Young-diagram inequalities for the SU(5) orthogonal-dimer chain

For each n ∈ ℤ, the sites aₙ, bₙ, cₙ and dₙ have five states (colours), P swaps two sites, and

H = Σₙ [P(aₙ, bₙ) + P(aₙ, cₙ) + P(bₙ, dₙ) + P(cₙ, dₙ) + P(bₙ, cₙ) + P(dₙ, aₙ₊₁)].

Bound the ground-state energy per cell, e, in exact rationals.

Bounds and percentage ranges are rounded outwards (lower ends down, upper ends up), but values after ≈ are rounded to the nearest. The gap and percentages come from the printed bounds.

Averaged over n, let x = ⟨P(aₙ, bₙ) + P(aₙ, cₙ) + P(bₙ, dₙ) + P(cₙ, dₙ)⟩/4, y = ⟨P(bₙ, cₙ)⟩ and z = ⟨P(dₙ, aₙ₊₁)⟩, so that e = 4x + y + z. A block here is two groups of sites, with one coupling inside each and one between them. The sum P(A) of all swaps in a group equals Σ(column − row) over the boxes of its Young diagram, which has at most five rows and is written by row lengths. The swaps across are P(A; B) = P(A ∪ B) − P(A) − P(B), and α⊗β → γ gives the diagrams of A, B and A ∪ B. A block's lowest level, averaged over its images under the lattice's symmetries, is a linear inequality on the means, and a linear program combines these.

Single bonds give x ≥ −1, y ≥ −1 and z ≥ −1, so e ≥ −4 − 1 − 1 = −6. Such blocks of three, four, five or six gain nothing in x, y and z alone.

Bring in the uncoupled p = ⟨P(bₙ, aₙ₊₁) + P(cₙ, aₙ₊₁) + P(dₙ, bₙ₊₁) + P(dₙ, cₙ₊₁)⟩/4, which must cancel in the end:
- 3P(b₁, c₁, a₂; d₁) − P(b₁, c₁, a₂) is least for [111]⊗[1] → [1111], at 3(−6 + 3) − (−3) = −6, tied with [21]⊗[1] → [211] and [3]⊗[1] → [31], so 6x − y + 3z − 2p ≥ −6.
- P(b₁, c₁, b₂, c₂; d₁, a₂) − P(d₁, a₂) is least for [1111]⊗[2] → [21111], at (−9 + 6 − 1) − 1 = −5, tied with [211]⊗[11] → [21111], [211]⊗[2] → [2211] and [22]⊗[2] → [222], so 4x − z + 4p ≥ −5.
Then e = (4/5)x + (2/5)(6x − y + 3z − 2p) + (1/5)(4x − z + 4p) + (7/5)y ≥ −4/5 − 12/5 − 1 − 7/5 = −28/5 = −5.6. An optimal point is x = −1, y = −1, z = −3/5, p = −2/5.

All two-group blocks of up to six among seven consecutive sites (ordered a₁, b₁, c₁, d₁, a₂, …), with 11 unknowns, give e ≥ −596/107 ≈ −5.5701 from 7 inequalities, a separate certificate that is not printed. The uncoupled p was picked with hindsight, by trying subsets of the means in this program's certificate.

From above, take products of antisymmetrized blocks. A swap is −1 inside one, and between blocks its mean is the chance of equal colours. Periods of 1, 2 and 3 cells were searched.
- Single sites, repeated every cell: give colour 1 to a₁, colour 2 to b₁, colour 3 to c₁ and colour 4 to d₁. Then x = 0, y = 0 and z = 0, so e ≤ 0.
- Pairs, repeated every cell: antisymmetrize a₁b₁ in colours {1, 2} and c₁d₁ in colours {3, 4}. Then x = (−2×1 + 2×0)/4 = −1/2, y = 0 and z = 0, so e ≤ −2.
- Up to five sites, repeated every two cells: antisymmetrize a₁b₁c₁d₁ in colours {1, 2, 3, 4} and a₂b₂c₂d₂ in colours {1, 2, 3, 5}. Then x = −1, y = −1 and z = 3/16, so e ≤ −77/16 = −4.8125.

Numerically, weighted clusters of 7 sites certify e ≥ −5.361 (0.1 s for the best cluster tried), and a matrix-product state of bond dimension 32 certifies e ≤ −5.104 (12 s). The gap between the rational bounds −596/107 (from all two-group blocks) and −77/16 is 0.758, about 12% of the best upper bound's depth below the infinite-temperature energy of 1.2. By the numerical bounds, the rational lower bound's own error is 27 to 62% of that gap.

The matrix-product state has x = −0.936, y = −1.000, z = −0.360 and p = 0.054 (uncertified).